Choosing operators to bound an observable: 5 electrons in 7 orbitals of ScClO⁻ with its Sc–Cl bond stretched to 3.05 Å

ScClO⁻, linear at the metal, with its Sc–Cl bond stretched from 2.31 to 3.05 Å. It lies along z. Bond lengths in Å: Sc–O 1.65. We keep 5 electrons in 7 localized ROHF/def2-SVP orbitals of the doublet, and freeze the other 42. Filled in the mean field: 1 = πx(Sc–O), 2 = πy(Sc–O). Half filled: 3 = s(Sc). Empty: 4 = dxy(Sc), 5 = dx²−y²(Sc), 6 = πx*(Sc–O), 7 = πy*(Sc–O).

Let a_p and b_p remove an up and a down electron from orbital p, and E_pq = a_p†a_q + b_p†b_q. Then H = Σ h_pq E_pq + ½ Σ (pq|rs) (E_pq E_rs − δ_qr E_ps) is defined by these rounded integrals, with h_pq = h_qp and (pq|rs) = (qp|rs) = (rs|pq). Any others are set to zero. That can drop small repulsion integrals, apart from their mean field, which we add to h. With that and the rounding, this H is only a model of the active space. Energies are in millihartree.
h11 = −2206, h22 = −2206, h33 = −935, h44 = −1175, h55 = −1175, h66 = −1294, h77 = −1294, h16 = 292, h27 = 292
(11|11) = 625, (11|22) = 568, (11|33) = 226, (11|44) = 307, (11|55) = 307, (11|66) = 389, (11|77) = 372, (22|22) = 625, (22|33) = 226, (22|44) = 307, (22|55) = 307, (22|66) = 372, (22|77) = 389, (33|33) = 229, (33|44) = 293, (33|55) = 293, (33|66) = 280, (33|77) = 280, (44|44) = 553, (44|55) = 530, (44|66) = 493, (44|77) = 493, (55|55) = 553, (55|66) = 493, (55|77) = 493, (66|66) = 530, (66|77) = 493, (77|77) = 530
(12|12) = 28, (13|13) = 4, (14|14) = 4, (15|15) = 4, (16|16) = 81, (17|17) = 7, (23|23) = 4, (24|24) = 4, (25|25) = 4, (26|26) = 7, (27|27) = 81, (34|34) = 15, (35|35) = 15, (36|36) = 6, (37|37) = 6, (45|45) = 11, (46|46) = 19, (47|47) = 19, (56|56) = 19, (57|57) = 19, (67|67) = 18
(11|16) = −119, (11|27) = −102, (11|35) = 3, (22|16) = −102, (22|27) = −119, (22|35) = −3, (33|16) = 22, (33|27) = 22, (44|16) = 70, (44|27) = 70, (55|16) = 70, (55|27) = 70, (66|16) = 41, (66|27) = 35, (66|35) = 7, (77|16) = 35, (77|27) = 41, (77|35) = −7
(12|17) = −9, (12|26) = −9, (12|34) = 3, (12|67) = 9, (13|15) = 2, (13|24) = 2, (13|36) = 2, (14|23) = 2, (14|25) = −2, (14|46) = 7, (14|57) = −3, (15|24) = 2, (15|47) = 3, (15|56) = 7, (16|27) = 68, (16|35) = 2, (17|26) = 7, (17|34) = 2, (17|67) = 3, (23|25) = −2, (23|37) = 2, (24|47) = 7, (24|56) = 3, (25|46) = −3, (25|57) = 7, (26|34) = 2, (26|67) = 3, (27|35) = −2, (34|67) = 7, (36|47) = 2, (36|56) = 2, (37|46) = 2, (37|57) = −2, (46|57) = −8, (47|56) = 8

E₀ is the lowest energy of this finite-basis H for 5 electrons with total spin 1/2. ⟨H⟩ is linear in the moments γ_pq = ⟨E_pq⟩ and Γ(pq|rs) = ⟨E_pq E_rs⟩ − δ_qr γ_ps, the spin-free one- and two-electron reduced density matrices (RDMs). As H is real, we can take the state to be real, with γ_pq = γ_qp and Γ(pq|rs) = Γ(rs|pq) = Γ(qp|sr). Minimizing ⟨H⟩ over all values of the moments that meet a chosen set of necessary conditions is a semidefinite program, and gives a lower bound (the variational 2-RDM method, or bootstrap).

Our operators are the excitations E_pq, the triplet excitations M_pq = √6 b_p†a_q, the singlet pairs S_pq = b_q a_p + b_p a_q, the triplet pairs T_pq = √6 a_q a_p, the hole pairs S† and T†, and c_p = √2 a_p and c†. The square roots only clear fractions. Averaging a state over all directions of its spin leaves γ and Γ unchanged, so we always do so, for trial states too. Then γ and Γ determine the averages of our operators' products. Normal ordering gives
⟨E_pq†E_rs⟩ = δ_pr γ_qs + Γ(qp|rs)
⟨M_pq†M_rs⟩ = 3δ_pr γ_qs − Γ(qp|rs) − 2Γ(qs|rp)
⟨S_pq†S_rs⟩ = Γ(pr|qs) + Γ(ps|qr)
⟨T_pq†T_rs⟩ = Γ(pr|qs) − Γ(ps|qr)
For holes, add 2δ_pq w_rs + 2δ_rs w_pq − δ_ps w_rq − δ_rq w_ps to each Γ(pq|rs), where w = δ − γ.

The N-representability conditions that we impose are:
- Sum rules, two for the number of electrons and one for the total spin: Σ γ_pp = 5, Σ_r Γ(pq|rr) = 4γ_pq and Σ Γ(pq|qp) = −4.
- Box bounds: 0 ≤ γ_pp ≤ 2, 0 ≤ Γ(pp|qq) ≤ 4, and any other γ is within ±1 and Γ within ±2.
- ⟨A†A⟩ ≥ 0 for each single operator A above.
- The square O†O has ⟨O†O⟩ ≥ 0 for every real combination O of the operators in a chosen basis, so that their moment matrix ⟨A†B⟩ is positive semidefinite. It has a block for each type of operator, and the constant 1 counts as type E. Complete blocks give the P (S, T), Q (S†, T†) and G (E, M) conditions.

This H is small enough to diagonalize, so we do that first. To make a trial state, we take the main kets of the exact lowest state, and optimize and round their amplitudes. This trial state, which we don't normalize, gives an upper bound. In its kets, pq creates the singlet pair a_p†b_q† + a_q†b_p†, pp creates a_p†b_p†, and a lone p creates a_p†.
ψ = 500|11 22 3⟩ − 40|11 77 3⟩ − 40|22 66 3⟩ − 30|16 27 3⟩ + 24|11 27 3⟩ + 24|16 22 3⟩ + 11|16 77 3⟩ + 11|27 66 3⟩ + 4|11 37 2⟩ + 4|12 67 3⟩ + 4|22 36 1⟩ − 3|11 66 3⟩ − 3|22 77 3⟩ + 2|11 27 5⟩ − 2|16 22 5⟩ + |14 25 3⟩
Its energy is U ≈ −5427.104, and its correlation energy, counted from its first ket, is 30. The orbitals hold 1.97, 1.97, 1.00, 0.00, 0.00, 0.03 and 0.03 electrons. By the gap we mean U minus the lower bound, and by a gain or loss a rise or fall of the lower bound. We also solve with complete blocks beforehand, and use that bound and E₀ to judge our progress and decide when to stop.

We want to bound X = γ77 in the lowest state with this number and spin. It is the number of electrons in orbital 7, and is 0.035 in ψ. That lowest state has ⟨H⟩ ≤ U, so we add that to the conditions, and find the least and the greatest X that they allow. We start from the 138 operators that come nearest to annihilating ψ, add 8 by a greedy search for the energy's bound, and drop 48 that add little to it. That gives this basis:
Block E: E12, E14, E16, E17, E21, E23, E25, E26, E27, E34, E35, E37, E44, E55, E61, E64, E66, E67, E72, E76, E77
Block M: all but M14, M31, M32, M35, M43, M44, M45, M51, M52, M53, M54, M55, M56, M57, M61, M62, M63, M64, M65, M72 and M73
Block S: all but S12, S13, S23 and S67
Block S†: S11†, S12†, S16†, S17†, S22†, S26†, S27†, S33†
Block T: all but T12, T13, T14, T16, T23, T24 and T34
Block T†: T12†, T17†, T26†

We first find the interval that complete blocks allow, so that we can stop if ours gets nearly as narrow. At each step we look for single operators or groups of up to three that would rule out the solution at either end, and shortlist them by cheap estimates that use ψ. We try each candidate by solving for both ends again, and keep the one that narrows the interval most per operator. Those that we show or work through are picked afterwards: the winner, the best for each end and for the energy, and a sample that favours the better ones. We give each with the lowest eigenvalue that its block would have at each end's solution, and with what it would gain for the energy's own lower bound. The ends are rounded outwards, and their rises and falls follow from the rounded ends. Choices are made before rounding, and ties or very near ties are broken arbitrarily. Gains, losses and computed bounds follow from the rounded gaps, so a very small gain or loss shows as zero. Moments, matrix entries, weights and other diagnostics are each rounded from unrounded values, so they can disagree in the last digits, or show as zero when small. Numbers are computed in floating point unless they are called proved. Proved bounds are also rounded outwards, and the proof rounds U up. By the minimizer we mean the optimal moments, taken near their analytic centre if they aren't unique.

Step 1. Now 0.000 ≤ X ≤ 0.410, and the gap is 37.3. We try 25 candidates, and show 7.
The solution with the greatest X has Γ(14|37) = 0.84 (0.00 in ψ; coefficient 0 in ⟨H⟩), γ33 = 0.97, γ44 = 0.01, Γ(14|41) = 0.00 and Γ(37|73) = −0.32. For O = E14 − 0.7 E73,
⟨O†O⟩ = [γ44 + Γ(14|41)] + 0.49[γ33 + Γ(37|73)] − 1.4Γ(14|37) = 0.01 + 0.32 − 1.18 = −0.85, against 0.48 in ψ.
add | eigenvalue at the least X | at the greatest | rise of the least X | fall of the greatest | gain for the energy
E11 | −0.0033 | −0.56 | 0.000 | 0.073 | 8.1
E24, E51 | −0.043 | −0.026 | 0.000 | 0.002 | 0.2
E43 | −1.0 | −1.4 | 0.001 | 0.045 | 5.7
E62 | −0.82 | −0.58 | 0.003 | 0.022 | 4.2
E73 | −0.011 | −0.60 | 0.000 | 0.019 | 0.7
M61 | −0.34 | −0.19 | 0.002 | 0.019 | 1.5
S67† | −0.18 | −0.11 | 0.001 | 0.010 | 0.2
We keep E11, which counts the electrons in πx(Sc–O).

Step 2. Now 0.000 ≤ X ≤ 0.337, and the gap is 29.16. We try 24 candidates, and show 7.
The solution with the greatest X has Γ(16|33) = −0.35 (0.06 in ψ; coefficient 44 in ⟨H⟩, counting every term with this moment). For A = E16, B = E33 and C = E11,
⟨A†A⟩ = γ66 + Γ(16|61) = 0.19
⟨A†B⟩ = Γ(16|33) = −0.35, ⟨B†B⟩ = γ33 + Γ(33|33) = 1.00
⟨A†C⟩ = γ16 + Γ(11|16) = −0.16, ⟨B†C⟩ = Γ(11|33) = 1.66, ⟨C†C⟩ = γ11 + Γ(11|11) = 3.35
So O = A + B − 0.4C has ⟨O†O⟩ = −0.17, against 0.12 in ψ.
add | at the least | at the greatest | rise | fall | energy
E33 | −0.022 | −0.41 | 0.001 | 0.140 | 10.67
E53 | −0.045 | −0.014 | 0.000 | 0.001 | 0.66
E62 | −0.79 | −0.50 | 0.003 | 0.022 | 3.99
M31 | −0.052 | −0.81 | 0.000 | 0.011 | 0.48
M72 | −0.23 | −0.40 | 0.001 | 0.037 | 3.83
T12 | −0.11 | −0.11 | 0.001 | 0.011 | 1.26
T13 | −0.022 | −1.2 | 0.000 | 0.023 | 1.23
We keep E33, which counts the electrons in s(Sc).

Step 3. Now 0.001 ≤ X ≤ 0.197, and the gap is 18.49. We try 23 candidates, and show 6.
The solution with the greatest X has Γ(22|22) = 1.81 (1.94 in ψ), Γ(27|27) = −0.44 (−0.15 in ψ; coefficient 81 in ⟨H⟩), γ22 = 1.893, γ77 = 0.20 and Γ(77|77) = 0.11. For O = S22† + 0.2 S77†,
⟨O†O⟩ = [4 − 4γ22 + 2Γ(22|22)] + 0.04[4 − 4γ77 + 2Γ(77|77)] + 0.8Γ(27|27) = 0.048 + 0.137 − 0.352 = −0.167, against 0.064 in ψ.
add | at the least | at the greatest | rise | fall | energy
E24, E51 | −0.040 | −0.040 | 0.000 | 0.004 | 0.54
E36, E42 | −1.2 | −1.3 | 0.001 | 0.023 | 3.51
E43 | −1.0 | −1.4 | 0.002 | 0.046 | 6.15
E62 | −0.79 | −0.72 | 0.003 | 0.029 | 4.70
S23 | −0.31 | −0.36 | 0.000 | 0.015 | 2.30
S77† | −0.0020 | −0.18 | 0.000 | 0.035 | 2.50
We keep E43, which moves an electron from s(Sc) to dxy(Sc).

Step 4. Now 0.0032 ≤ X ≤ 0.1504, and the gap is 12.34. We try 23 candidates, and show 7.
The solution with the greatest X has Γ(14|23) = −0.36 (0.00 in ψ; coefficient 4 in ⟨H⟩) and Γ(13|24) = −0.18 (0.00 in ψ; coefficient 4 in ⟨H⟩). For A = S34, B = S67 and C = S12,
⟨A†A⟩ = Γ(33|44) + Γ(34|43) = 0.00
⟨A†B⟩ = Γ(36|47) + Γ(37|46) = −0.03, ⟨B†B⟩ = Γ(66|77) + Γ(67|76) = 0.00
⟨A†C⟩ = Γ(13|24) + Γ(14|23) = −0.54, ⟨B†C⟩ = Γ(16|27) + Γ(17|26) = −0.36, ⟨C†C⟩ = Γ(11|22) + Γ(12|21) = 1.85
So O = A + 0.7B + 0.4C has ⟨O†O⟩ = −0.38, against 0.24 in ψ.
add | at the least | at the greatest | rise | fall | energy
E15, E31, E42 | −0.048 | −0.064 | 0.0004 | 0.0043 | 0.62
E41 | −0.090 | −0.11 | 0.0006 | 0.0059 | 1.02
E62 | −0.084 | −0.0080 | 0.0013 | 0.0005 | 0.12
M61 | −0.20 | −0.10 | 0.0037 | 0.0209 | 3.34
S12, S67 | −0.16 | −0.23 | 0.0029 | 0.0193 | 2.33
S77† | −0.0054 | −0.13 | 0.0002 | 0.0270 | 2.06
T34†, T45†, T67† | −0.11 | −0.073 | 0.0013 | 0.0070 | 1.18
We keep S77†, which puts a singlet pair into πy*(Sc–O).

Step 5. Now 0.0034 ≤ X ≤ 0.1234, and the gap is 10.28. We try 24 candidates, and show 7.
The solution with the greatest X has Γ(11|66) = 0.047 (0.021 in ψ), Γ(16|16) = −0.19 (−0.15 in ψ; coefficient 81 in ⟨H⟩), Γ(16|61) = 0.042 (0.020 in ψ; coefficient 81 in ⟨H⟩), γ11 = 1.92 and γ66 = 0.049. For O = M16 − 0.1 M61,
⟨O†O⟩ = [3γ66 − 2Γ(11|66) − Γ(16|61)] + 0.01[3γ11 − 2Γ(11|66) − Γ(16|61)] + 0.6Γ(16|16) = 0.011 + 0.056 − 0.114 = −0.047, against 0.011 in ψ.
add | at the least | at the greatest | rise | fall | energy
E71 | −0.076 | −0.021 | 0.0012 | 0.0026 | 0.12
M61 | −0.20 | −0.067 | 0.0040 | 0.0193 | 3.16
M72 | −0.13 | −0.055 | 0.0024 | 0.0061 | 1.19
S12 | −0.044 | −0.16 | 0.0005 | 0.0086 | 1.05
S12, S67 | −0.16 | −0.20 | 0.0031 | 0.0151 | 2.37
S34†, S67† | −0.18 | −0.26 | 0.0031 | 0.0131 | 2.29
S66† | −0.046 | −0.039 | 0.0018 | 0.0059 | 1.49
We keep M61, which moves an electron from πx(Sc–O) to πx*(Sc–O) and flips its spin.

Step 6. Now 0.0074 ≤ X ≤ 0.1041, and the gap is 7.12. We try 22 candidates, and show 7.
The solution with the greatest X has Γ(15|24) = −0.28 (0.00 in ψ; coefficient 4 in ⟨H⟩), Γ(14|25) = 0.27 (0.01 in ψ; coefficient −4 in ⟨H⟩), Γ(11|22) = 3.70, Γ(12|21) = −1.85, Γ(44|55) = 0.000 and Γ(45|54) = 0.000. For O = T45 − 0.1 T12,
⟨O†O⟩ = [Γ(44|55) − Γ(45|54)] + 0.01[Γ(11|22) − Γ(12|21)] − 0.2[Γ(14|25) − Γ(15|24)] = 0.000 + 0.056 − 0.110 = −0.054, against 0.056 in ψ.
add | at the least | at the greatest | rise | fall | energy
E24, E51 | −0.042 | −0.039 | 0.0010 | 0.0043 | 0.66
E53 | −0.038 | −0.029 | 0.0012 | 0.0045 | 0.86
M31 | −0.14 | −0.26 | 0.0009 | 0.0061 | 0.85
M72 | −0.010 | −0.044 | 0.0017 | 0.0061 | 0.93
S12 | −0.044 | −0.15 | 0.0009 | 0.0088 | 1.06
S66† | −0.034 | −0.019 | 0.0008 | 0.0022 | 0.45
T12 | −0.062 | −0.077 | 0.0022 | 0.0113 | 1.52
We keep T12, which takes a triplet pair from πx(Sc–O) and πy(Sc–O).

Step 7. Now 0.0096 ≤ X ≤ 0.0928, and the gap is 5.60. We try 25 candidates, and show 6.
The solution with the greatest X has Γ(13|24) = −0.28 (0.00 in ψ; coefficient 4 in ⟨H⟩), Γ(14|23) = −0.23 (0.00 in ψ; coefficient 4 in ⟨H⟩), Γ(11|22) = 3.73, Γ(12|21) = −1.86, Γ(33|44) = 0.00 and Γ(34|43) = 0.00. For O = S34 + 0.3 S12,
⟨O†O⟩ = [Γ(33|44) + Γ(34|43)] + 0.09[Γ(11|22) + Γ(12|21)] + 0.6[Γ(13|24) + Γ(14|23)] = 0.000 + 0.168 − 0.306 = −0.138, against 0.17 in ψ.
add | at the least | at the greatest | rise | fall | energy
E15, E24, E36 | −0.018 | −0.0083 | 0.0000 | 0.0001 | 0.03
E71 | −0.00089 | −0.010 | 0.0000 | 0.0012 | 0.03
M62 | −0.032 | −0.047 | 0.0014 | 0.0074 | 1.35
M72 | −0.012 | −0.053 | 0.0017 | 0.0064 | 0.86
S12 | −0.044 | −0.13 | 0.0013 | 0.0098 | 1.18
S12, S67 | −0.071 | −0.18 | 0.0026 | 0.0141 | 1.83
We keep S12, which takes a singlet pair from πx(Sc–O) and πy(Sc–O).

Step 8. Now 0.0109 ≤ X ≤ 0.0830, and the gap is 4.42. We try 23 candidates, and show 8.
The solution with the greatest X has Γ(11|22) = 3.75 (3.88 in ψ). For A = S12† and B = S67†,
⟨A†A⟩ = 2 − γ11 − γ22 + Γ(11|22) + Γ(12|21) = 0.011
⟨A†B⟩ = Γ(16|27) + Γ(17|26) = −0.26, ⟨B†B⟩ = 2 − γ66 − γ77 + Γ(66|77) + Γ(67|76) = 1.88
So O = A + 0.1B has ⟨O†O⟩ = −0.022, against 0.0039 in ψ.
add | at the least | at the greatest | rise | fall | energy
E53 | −0.020 | −0.013 | 0.0013 | 0.0027 | 0.53
E62 | −0.0092 | −0.0043 | 0.0010 | 0.0010 | 0.22
E71 | −0.00076 | −0.0075 | 0.0001 | 0.0005 | 0.02
M62 | −0.040 | −0.048 | 0.0024 | 0.0083 | 1.37
M64 | −0.040 | −0.016 | 0.0002 | 0.0003 | 0.07
S67† | −0.011 | −0.025 | 0.0011 | 0.0034 | 0.54
T45† | −0.0019 | −0.0014 | 0.0001 | 0.0002 | 0.03
T67† | −0.0046 | −0.010 | 0.0004 | 0.0014 | 0.24
We keep M62, which moves an electron from πy(Sc–O) to πx*(Sc–O) and flips its spin.

Step 9. Now 0.0133 ≤ X ≤ 0.0747, and the gap is 3.05. We try 22 candidates, and show 7.
The solution with the greatest X has Γ(22|77) = 0.054 (0.021 in ψ) and Γ(23|37) = −0.21 (−0.04 in ψ; coefficient 4 in ⟨H⟩). For A = M27, B = M33 and C = M72,
⟨A†A⟩ = 3γ77 − 2Γ(22|77) − Γ(27|72) = 0.084
⟨A†B⟩ = −2Γ(23|37) − Γ(27|33) = 0.31, ⟨B†B⟩ = 3γ33 − 3Γ(33|33) = 2.99
⟨A†C⟩ = −3Γ(27|27) = 0.69, ⟨B†C⟩ = −2Γ(23|37) − Γ(27|33) = 0.31, ⟨C†C⟩ = 3γ22 − 2Γ(22|77) − Γ(27|72) = 5.65
So O = A − 0.1B − 0.1C has ⟨O†O⟩ = −0.023, against 0.037 in ψ.
add | at the least | at the greatest | rise | fall | energy
E15, E24, E36 | −0.021 | −0.014 | 0.0001 | 0.0002 | 0.05
M72 | −0.013 | −0.037 | 0.0024 | 0.0058 | 0.66
S35† | −0.022 | −0.012 | 0.0003 | 0.0006 | 0.09
T14 | −0.020 | −0.011 | 0.0002 | 0.0004 | 0.10
T16 | −0.022 | −0.025 | 0.0003 | 0.0001 | 0.08
T34 | −0.023 | −0.035 | 0.0001 | 0.0006 | 0.09
T45† | −0.0015 | −0.0012 | 0.0000 | 0.0002 | 0.02
We keep M72, which moves an electron from πy(Sc–O) to πy*(Sc–O) and flips its spin.

Step 10. Now 0.0157 ≤ X ≤ 0.0689, and the gap is 2.394. We try 22 candidates, and show 6.
The solution with the greatest X has Γ(17|71) = −0.061 (−0.028 in ψ; coefficient 7 in ⟨H⟩). For A = E17, B = E62 and C = E43,
⟨A†A⟩ = γ77 + Γ(17|71) = 0.0083
⟨A†B⟩ = Γ(17|26) = 0.135, ⟨B†B⟩ = γ22 + Γ(26|62) = 1.90
⟨A†C⟩ = Γ(17|34) = −0.059, ⟨B†C⟩ = Γ(26|43) = 0.00, ⟨C†C⟩ = γ33 + Γ(34|43) = 1.00
So O = A − 0.07B + 0.06C has ⟨O†O⟩ = −0.0048, against 0.0067 in ψ.
add | at the least | at the greatest | rise | fall | energy
1 | −0.0014 | −0.0017 | 0.0011 | 0.0025 | 0.403
E53 | −0.016 | −0.015 | 0.0018 | 0.0041 | 0.518
E62 | −0.0031 | −0.0066 | 0.0005 | 0.0015 | 0.185
S35† | −0.011 | −0.0061 | 0.0002 | 0.0004 | 0.058
T34 | −0.022 | −0.037 | 0.0002 | 0.0006 | 0.076
T67† | −0.010 | −0.017 | 0.0009 | 0.0026 | 0.325
We keep E53, which moves an electron from s(Sc) to dx²−y²(Sc).

Step 11. Now 0.0175 ≤ X ≤ 0.0648, and the gap is 1.876. We try 22 candidates, and show 7.
The solution with the greatest X has Γ(26|62) = −0.035 (−0.028 in ψ; coefficient 7 in ⟨H⟩) and Γ(17|26) = 0.129 (0.096 in ψ; coefficient 14 in ⟨H⟩). For A = E26, B = E76 and C = E71,
⟨A†A⟩ = γ66 + Γ(26|62) = 0.0069
⟨A†B⟩ = Γ(26|67) = 0.013, ⟨B†B⟩ = γ66 + Γ(67|76) = 0.031
⟨A†C⟩ = Γ(17|26) = 0.129, ⟨B†C⟩ = γ16 + Γ(17|76) = 0.05, ⟨C†C⟩ = γ11 + Γ(17|71) = 1.90
So O = A − 0.3B − 0.06C has ⟨O†O⟩ = −0.0050, against 0.0010 in ψ.
add | at the least | at the greatest | rise | fall | energy
E15, E36 | −0.0086 | −0.0070 | 0.0001 | 0.0000 | 0.010
E22 | −0.0057 | −0.0072 | 0.0012 | 0.0021 | 0.309
E71 | −0.0034 | −0.0076 | 0.0007 | 0.0027 | 0.241
M35 | −0.013 | −0.030 | 0.0000 | 0.0002 | 0.015
S67 | −0.026 | −0.036 | 0.0004 | 0.0011 | 0.113
T14 | −0.010 | −0.012 | 0.0003 | 0.0004 | 0.058
T67† | −0.010 | −0.016 | 0.0010 | 0.0018 | 0.235
We keep E71, which moves an electron from πx(Sc–O) to πy*(Sc–O).

Step 12. Now 0.0182 ≤ X ≤ 0.0621, and the gap is 1.635. We try 22 candidates, and show 8.
The solution with the greatest X has Γ(15|42) = −0.008 (0.000 in ψ; coefficient 4 in ⟨H⟩), γ44 = 0.003, γ55 = 0.002, Γ(15|51) = −0.002 and Γ(24|42) = −0.003. For O = E15 + E24,
⟨O†O⟩ = [γ55 + Γ(15|51)] + [γ44 + Γ(24|42)] + 2Γ(15|42) = 0.0000 + 0.0000 − 0.0160 = −0.0160, against less than 0.0001 in ψ.
add | at the least | at the greatest | rise | fall | energy
1 | −0.0015 | −0.0020 | 0.0014 | 0.0032 | 0.334
E13, E15 | −0.0040 | −0.028 | 0.0000 | 0.0003 | 0.013
E13, E15, E24 | −0.0092 | −0.032 | 0.0001 | 0.0005 | 0.035
E15, E24 | −0.0062 | −0.0080 | 0.0000 | 0.0002 | 0.016
E22 | −0.0061 | −0.0094 | 0.0014 | 0.0032 | 0.334
E62 | −0.0025 | −0.0034 | 0.0006 | 0.0011 | 0.140
T16 | −0.018 | −0.016 | 0.0004 | 0.0002 | 0.073
T34 | −0.023 | −0.040 | 0.0003 | 0.0009 | 0.079
We keep the constant.

Step 13. Now 0.0196 ≤ X ≤ 0.0589, and the gap is 1.301. We try 23 candidates, and show 8.
The solution with the greatest X has Γ(17|71) = −0.051 (−0.028 in ψ; coefficient 7 in ⟨H⟩) and Γ(12|71) = −0.11 (−0.07 in ψ; coefficient −18 in ⟨H⟩). For A = E17, B = E12 and C = E62,
⟨A†A⟩ = γ77 + Γ(17|71) = 0.0074
⟨A†B⟩ = γ27 + Γ(12|71) = −0.0131, ⟨B†B⟩ = γ22 + Γ(12|21) = 0.032
⟨A†C⟩ = Γ(17|26) = 0.119, ⟨B†C⟩ = Γ(12|26) = −0.05, ⟨C†C⟩ = γ22 + Γ(26|62) = 1.91
So O = A + 0.3B − 0.05C has ⟨O†O⟩ = −0.0032, against 0.00036 in ψ.
add | at the least | at the greatest | rise | fall | energy
E13, E15 | −0.0035 | −0.013 | 0.0001 | 0.0002 | 0.015
E54 | −0.0019 | −0.0020 | 0.0001 | 0.0001 | 0.012
E62 | −0.0032 | −0.0041 | 0.0011 | 0.0019 | 0.230
M32 | −0.0017 | −0.0013 | 0.0001 | 0.0001 | 0.014
S34† | −0.000079 | −0.00070 | 0.0000 | 0.0000 | 0.000
S66† | −0.0063 | −0.0069 | 0.0003 | 0.0004 | 0.031
S67† | −0.00082 | −0.0027 | 0.0001 | 0.0001 | 0.005
T67† | −0.00094 | 0.0003 | 0.0001 | 0.0000 | 0.002
We keep E62, which moves an electron from πy(Sc–O) to πx*(Sc–O).

Step 14. Now 0.0207 ≤ X ≤ 0.0570, and the gap is 1.071. We try 22 candidates, and show 9.
The solution with the greatest X has Γ(36|47) = −0.019 (0.000 in ψ; coefficient 4 in ⟨H⟩) and Γ(14|23) = −0.07 (0.00 in ψ; coefficient 4 in ⟨H⟩). For A = S34, B = S67 and C = S12,
⟨A†A⟩ = Γ(33|44) + Γ(34|43) = 0.002
⟨A†B⟩ = Γ(36|47) + Γ(37|46) = −0.018, ⟨B†B⟩ = Γ(66|77) + Γ(67|76) = 0.019
⟨A†C⟩ = Γ(13|24) + Γ(14|23) = −0.06, ⟨B†C⟩ = Γ(16|27) + Γ(17|26) = −0.16, ⟨C†C⟩ = Γ(11|22) + Γ(12|21) = 1.92
So O = A + 0.9B + 0.1C has ⟨O†O⟩ = −0.037, against 0.0043 in ψ.
add | at the least | at the greatest | rise | fall | energy
E13, E15 | −0.0045 | −0.015 | 0.0001 | 0.0003 | 0.018
E36, E74 | −0.016 | −0.018 | 0.0003 | 0.0007 | 0.054
E41 | −0.0012 | −0.0012 | 0.0001 | 0.0001 | 0.007
E54 | −0.0019 | −0.0021 | 0.0001 | 0.0002 | 0.015
M14 | −0.0018 | −0.0031 | 0.0001 | 0.0001 | 0.007
S67 | −0.020 | −0.021 | 0.0005 | 0.0009 | 0.073
S35† | −0.0026 | −0.0023 | 0.0002 | 0.0002 | 0.019
S44† | −0.00062 | −0.00049 | 0.0001 | 0.0001 | 0.006
T34 | −0.017 | −0.020 | 0.0003 | 0.0007 | 0.059
We keep S67, which takes a singlet pair from πx*(Sc–O) and πy*(Sc–O).

Step 15. Now 0.0212 ≤ X ≤ 0.0561, and the gap is 0.998. We try 23 candidates, and show 7.
The solution with the greatest X has Γ(15|42) = −0.0030 (0.0000 in ψ; coefficient 4 in ⟨H⟩) and Γ(12|45) = 0.0019 (0.0000 in ψ; coefficient 0 in ⟨H⟩). For A = T14 and B = T25,
⟨A†A⟩ = Γ(11|44) − Γ(14|41) = 0
⟨A†B⟩ = Γ(12|45) − Γ(15|42) = 0.0049, ⟨B†B⟩ = Γ(22|55) − Γ(25|52) = 0.002
So O = A − 0.8B has ⟨O†O⟩ = −0.0066, against 0.00009 in ψ.
add | at the least | at the greatest | rise | fall | energy
E13, E15 | −0.0053 | −0.015 | 0.0000 | 0.0003 | 0.020
E13, E15, E36 | −0.0065 | −0.015 | 0.0000 | 0.0003 | 0.020
E45 | −0.0014 | −0.00087 | 0.0000 | 0.0001 | 0.007
M35 | −0.013 | −0.017 | 0.0001 | 0.0004 | 0.029
T14 | −0.0060 | −0.0044 | 0.0002 | 0.0004 | 0.035
S66† | −0.0049 | −0.0065 | 0.0001 | 0.0005 | 0.025
T16 | −0.0045 | −0.0012 | 0.0003 | 0.0001 | 0.030
We keep T14, which takes a triplet pair from πx(Sc–O) and dxy(Sc).

Step 16. Now 0.0214 ≤ X ≤ 0.0557, and the gap is 0.963. We try 23 candidates, and show 8.
The solution with the least X has Γ(13|51) = −0.008 (0.000 in ψ; coefficient 4 in ⟨H⟩) and Γ(11|35) = −0.005 (0.000 in ψ; coefficient 6 in ⟨H⟩). For A = M35, B = M11 and C = M66,
⟨A†A⟩ = 3γ55 − 2Γ(33|55) − Γ(35|53) = 0.002
⟨A†B⟩ = −Γ(11|35) − 2Γ(13|51) = 0.022, ⟨B†B⟩ = 3γ11 − 3Γ(11|11) = 0.055
⟨A†C⟩ = −Γ(35|66) − 2Γ(36|65) = −0.002, ⟨B†C⟩ = −Γ(11|66) − 2Γ(16|61) = −0.049, ⟨C†C⟩ = 3γ66 − 3Γ(66|66) = 0.05
So O = A − 0.7B − 0.5C has ⟨O†O⟩ = −0.022, against 0.0035 in ψ.
add | at the least | at the greatest | rise | fall | energy
E13, E15 | −0.0063 | −0.015 | 0.0001 | 0.0004 | 0.024
E13, E15, E36 | −0.0076 | −0.015 | 0.0001 | 0.0004 | 0.025
E32, E41 | −0.0011 | −0.0010 | 0.0001 | 0.0001 | 0.006
M32 | −0.0015 | −0.0011 | 0.0001 | 0.0001 | 0.010
M35 | −0.014 | −0.018 | 0.0002 | 0.0005 | 0.037
S35† | −0.0023 | −0.0019 | 0.0002 | 0.0002 | 0.018
T16 | −0.0054 | −0.0028 | 0.0003 | 0.0001 | 0.029
T24 | −0.0014 | −0.0017 | 0.0002 | 0.0005 | 0.032
We keep M35, which moves an electron from dx²−y²(Sc) to s(Sc) and flips its spin.

Step 17. Now 0.0216 ≤ X ≤ 0.0552, and the gap is 0.926. We try 26 candidates, and show 10.
The solution with the greatest X has Γ(12|54) = −0.0015 (0.0000 in ψ; coefficient 0 in ⟨H⟩) and Γ(27|44) = −0.0009 (0.0000 in ψ; coefficient 140 in ⟨H⟩). For A = T24, B = T47 and C = T15,
⟨A†A⟩ = Γ(22|44) − Γ(24|42) = 0.0011
⟨A†B⟩ = Γ(24|47) − Γ(27|44) = 0.0016, ⟨B†B⟩ = Γ(44|77) − Γ(47|74) = 0.0001
⟨A†C⟩ = Γ(12|54) − Γ(14|52) = −0.0020, ⟨B†C⟩ = Γ(14|57) − Γ(17|54) = −0.0001, ⟨C†C⟩ = Γ(11|55) − Γ(15|51) = 0.001
So O = A − 0.9B + 0.6C has ⟨O†O⟩ = −0.0036, against 0.00008 in ψ.
add | at the least | at the greatest | rise | fall | energy
E24, E31, E36 | −0.0061 | −0.0071 | 0.0000 | 0.0000 | 0.000
E24, E36 | −0.0027 | −0.0025 | 0.0000 | 0.0000 | 0.000
E54 | −0.0011 | −0.0011 | 0.0000 | 0.0000 | 0.005
M14, M32 | −0.0036 | −0.0088 | 0.0001 | 0.0001 | 0.009
M55 | −0.00075 | −0.00024 | 0.0000 | 0.0000 | 0.005
T24 | −0.0022 | −0.0023 | 0.0001 | 0.0005 | 0.032
S66† | −0.0047 | −0.0062 | 0.0001 | 0.0005 | 0.022
T13 | −0.00055 | −0.0013 | 0.0000 | 0.0002 | 0.008
T16 | −0.0058 | −0.0035 | 0.0003 | 0.0000 | 0.023
T34 | −0.013 | −0.0062 | 0.0000 | 0.0000 | 0.006
We keep T24, which takes a triplet pair from πy(Sc–O) and dxy(Sc).

We have added 17 operators. We stop here to keep the program small. A greedy search for the energy's bound, in which we allow larger groups, would have added the constant, E11, E33, E43, E53, E62, E71, M35, M61, M62, M72, S12, S67, S66†, T12, T14 and T24 instead.
basis | least X | greatest X | energy's gap
chosen for X | 0.021 | 0.055 | 0.894
chosen for the energy | 0.021 | 0.057 | 0.892
complete | 0.024 | 0.050 | 0.536

For a proof, we bound H + fX from below with our basis, where 1/|f| is about the multiplier of the energy condition at each end. The certificates, rounded to rational numbers and verified in exact arithmetic, prove that in every state with this number and spin:
⟨H⟩ + 150X ≥ −5423.84, so ⟨H⟩ ≤ −5427.10 gives X ≥ 0.021.
⟨H⟩ − 84X ≥ −5431.70, so ⟨H⟩ ≤ −5427.10 gives X ≤ 0.055.
So we have proved 0.021 ≤ X ≤ 0.055 in the lowest state of this H with this number and spin. The exact state from our earlier diagonalization has X ≈ 0.035.